Landau levels with both Rashba and Dresselhaus coupling

An electron in the continuum plane has H = ½π² + 0.6(σ_xπ_y − σ_yπ_x) + 0.1(σ_xπ_x − σ_yπ_y) − 0.1σ_z, with π = p + ½(−y, x) for a field B = 1, Pauli matrices σ and ħ = m = e = 1. With n the Landau index, the parity (−1)ⁿσ_z is conserved. Enclose E, the third Landau level of parity +1.

Bounds, including intermediate ones, are rounded outwards (lower ones down, upper ones up). Relative gaps and percentages come from the printed numbers.

The state (n, σ_z) has energy (n + ½) − 0.1σ_z. The Rashba term joins (n, ↑) to (n + 1, ↓), with the squared element 2·1·0.6²(n + 1) = 0.72(n + 1). The Dresselhaus term joins (n, ↓) to (n + 1, ↑), with 0.02(n + 1). The sector is a chain with energies aᵢ and bonds bᵢ from i to i + 1:
i | n, spin | aᵢ | bᵢ²
0 | 0, ↑ | 0.4 | 0.72
1 | 1, ↓ | 1.6 | 0.04
2 | 2, ↑ | 2.4 | 2.16
3 | 3, ↓ | 3.6 | 0.08
4 | 4, ↑ | 4.4 | 3.6
5 | 5, ↓ | 5.6 | 0.12
6 | 6, ↑ | 6.4 | 5.04
7 | 7, ↓ | 7.6 | 0.16

Cutting the chain gives upper bounds. For lower bounds, Cauchy–Schwarz trades each bond b of the tail for shifts −w and −b²/w of its two sites. If the tail then stays above ε, there are at most as many levels below ε as negative pivots dᵢ = aᵢ − ε − bᵢ²/dᵢ₊₁.

Keep 3 sites, with w alternating between 1.6 and 0.116 from b₂ on. Site 3 becomes 3.6 − 0.116 − 2.16/1.6 ≥ 2.13, and site 4 becomes 4.4 − 1.6 − 0.08/0.116 ≥ 2.11. Every two sites these rise by 1.1 and 1.7. At ε = 2.06:
  d₂ = 0.34 − 1.6 ≈ −1.26
  d₁ = −0.46 + 0.04/1.26 ≈ −0.4283
  d₀ = −1.66 + 0.72/0.4283 ≈ 0.021
With two negative pivots, E ≥ 2.06. The plain cut at ε = 2.48 has
  d₂ = −0.08
  d₁ = −0.88 + 0.04/0.0800 ≈ −0.380
  d₀ = −2.08 + 0.72/0.380 ≈ −0.19
With three negative pivots, E ≤ 2.48.

Keep 6 sites, with w alternating between 0.036 and 0.92 from b₅ on. Site 6 becomes 6.4 − 0.92 − 0.12/0.036 ≥ 2.146666, and site 7 becomes 7.6 − 0.036 − 5.04/0.92 ≥ 2.085739. Every two sites these rise by 0.89 and 0.43. At ε = 2.067123:
  d₅ = 3.532877 − 0.036 ≈ 3.496877
  d₄ = 2.332877 − 3.6/3.496877 ≈ 1.303387
  d₃ = 1.532877 − 0.08/1.303387 ≈ 1.47149845
  d₂ = 0.332877 − 2.16/1.47149845 ≈ −1.1350145
  d₁ = −0.467123 + 0.04/1.1350145 ≈ −0.43188116
  d₀ = −1.667123 + 0.72/0.43188116 ≈ 0.0000023
With two negative pivots, E ≥ 2.067123. The plain cut at ε = 2.067135 has
  d₅ = 3.532865
  d₄ = 2.332865 − 3.6/3.532865 ≈ 1.31386201
  d₃ = 1.532865 − 0.08/1.31386201 ≈ 1.471975805
  d₂ = 0.332865 − 2.16/1.471975805 ≈ −1.13455042
  d₁ = −0.467135 + 0.04/1.13455042 ≈ −0.431878744
  d₀ = −1.667135 + 0.72/0.431878744 ≈ −0.00000039
With three negative pivots, E ≤ 2.067135.

In exact arithmetic, with gaps relative to the cyclotron energy 1:
sites | first w | lower | upper | relative gap | seconds
3 | 1.6 | 2.06 | 2.48 | 0.42 | 0.04
4 | 0.067 | 2.0669 | 2.0686 | 0.0017 | 0.03
5 | 1.1 | 2.06704 | 2.06777 | 7.3e-4 | 0.04
6 | 0.036 | 2.067123 | 2.067135 | 1.2e-5 | 0.04
8 | 0.03 | 2.067123734 | 2.067123751 | 1.7e-8 | 0.04

The eigenstate's weights on sites 0 to 5 are about 0.1958, 0.7559, 0.0234, 0.0234, 0.0011 and 3.2e-4 (uncertified). They give ⟨σ_z⟩ ≈ −0.559. Second-order perturbation theory from site 2 gives 2.4 + 0.04/0.8 − 2.16/1.2 ≈ 0.650, which is below the best lower bound by 142% of 1.

The first three levels of each parity:
parity | level | lower | upper
+1 | 1 | −0.04385 | −0.04384
+1 | 2 | 1.37260 | 1.37261
+1 | 3 | 2.06712 | 2.06713
−1 | 1 | 0.50155 | 0.50156
−1 | 2 | 0.74635 | 0.74636
−1 | 3 | 2.16805 | 2.16806
The ground level has parity +1, and the first gap lies between 0.54539 and 0.54541, against 0.2 without spin–orbit coupling.